Six impenetrable particles of unequal masses

Point particles of masses 1, 4, 6, 1, 4 and 2 keep that order in a hard box of length 1. H = −Σ(1/mᵢ)∂ᵢ², and ψ vanishes at every contact, so this is a billiard in a 6-simplex. Bound its ground energy E, in units of π².

Bounds are rounded outwards (lower ones down, upper ones up). Percentages come from the printed bounds.

Equal masses m are free fermions with E = 91/m, and adding mass lowers E, so 91/6 ≤ E ≤ 91.

Let s₀, …, s₆ be the gaps. Their product φ is positive, and its local energy Hφ/φ, whose minimum is a lower bound (Barta), is 2/(s₀s₁) + 1/(2s₁s₂) + 1/(3s₂s₃) + 2/(s₃s₄) + 1/(2s₄s₅) + 1/(s₅s₆). Apply AM–GM with the weights (8, 3, 2, 7, 2, 6)/28. The resulting monomial is least at s = (8, 11, 5, 9, 9, 8, 6)/56, so π²E ≥ 8×28³/(5⁵·6⁶·7⁷·8²⁶·9¹⁸·11¹¹·12¹¹)^(1/28), or E ≥ 28.99.

Dropping the kinetic energy of every (k + 1)-th particle turns it into a wall that may stand anywhere. A block between walls costs e/length², and by Hölder the blocks together cost at least (Σ∛e)³. Unequal blocks are triangles and tetrahedra, certified by finite elements. Their e and all cube roots are rounded down.

k | frozen particles | blocks' masses and e | cost
1 | 1, 3, 5 | (4) 1/4; (1) 1; (2) 1/2 | (0.629 + 1 + 0.793)³ ≥ 14.20
1 | 2, 4, 6 | (1) 1; (6) 1/6; (4) 1/4 | (1 + 0.550 + 0.629)³ ≥ 10.34
2 | 1, 4 | (4, 6) 1.031; (4, 2) 1.821 | (1.010 + 1.221)³ ≥ 11.10
2 | 2, 5 | (1) 1; (6, 1) 2.475; (2) 1/2 | (1 + 1.352 + 0.793)³ ≥ 31.10
2 | 3, 6 | (1, 4) 2.812; (1, 4) 2.812 | (1.411 + 1.411)³ ≥ 22.47
3 | 1, 5 | (4, 6, 1) 5.857; (2) 1/2 | (1.802 + 0.793)³ ≥ 17.47
3 | 2, 6 | (1) 1; (6, 1, 4) 5.466 | (1 + 1.761)³ ≥ 21.04
3 | 3 | (1, 4) 2.812; (1, 4, 2) 7.895 | (1.411 + 1.991)³ ≥ 39.37
3 | 4 | (1, 4, 6) 5.678; (4, 2) 1.821 | (1.784 + 1.221)³ ≥ 27.13

Each particle moves in k of its k + 1 rows, so E ≥ 14.20 + 10.34 ≥ 24.54, E ≥ (11.10 + 31.10 + 22.47)/2 ≥ 32.33 and E ≥ (17.47 + 21.04 + 39.37 + 27.13)/3 ≥ 35.00. From above, try Πsᵃ, with a power a for each gap.

gap | adjacent Σ1/m | a | Σ(1/m)/(2a − 1) | mean s
s₀ | 1 | 3/2 | 1/2 | 4/26 = 0.154
s₁ | 1 + 1/4 = 5/4 | 3/2 | 5/8 | 4/26 = 0.154
s₂ | 1/4 + 1/6 = 5/12 | 1 | 5/12 | 3/26 = 0.115
s₃ | 1/6 + 1 = 7/6 | 3/2 | 7/12 | 4/26 = 0.154
s₄ | 1 + 1/4 = 5/4 | 3/2 | 5/8 | 4/26 = 0.154
s₅ | 1/4 + 1/2 = 3/4 | 5/4 | 1/2 | 3.5/26 = 0.135
s₆ | 1/2 | 5/4 | 1/3 | 3.5/26 = 0.135

With Σ(2a + 1) = 26 and the fourth column's sum, Dirichlet's integral gives π²E ≤ 25×24×(43/12)/4. A polynomial factor improves on it:

degree | terms | E ≤ | excess over 39.37 | time
0 | 1 | 54.47 | 38% | 4 ms
1 | 7 | 53.90 | 37% | 4 ms
2 | 28 | 48.71 | 24% | 5 ms
3 | 84 | 47.69 | 21% | 10 ms

So 39.37 ≤ E ≤ 47.69, where the lower bound is the cost of freezing particle 3, since each row is a bound by itself. The last trial state has the mean gaps (0.148, 0.160, 0.116, 0.159, 0.162, 0.136, 0.119).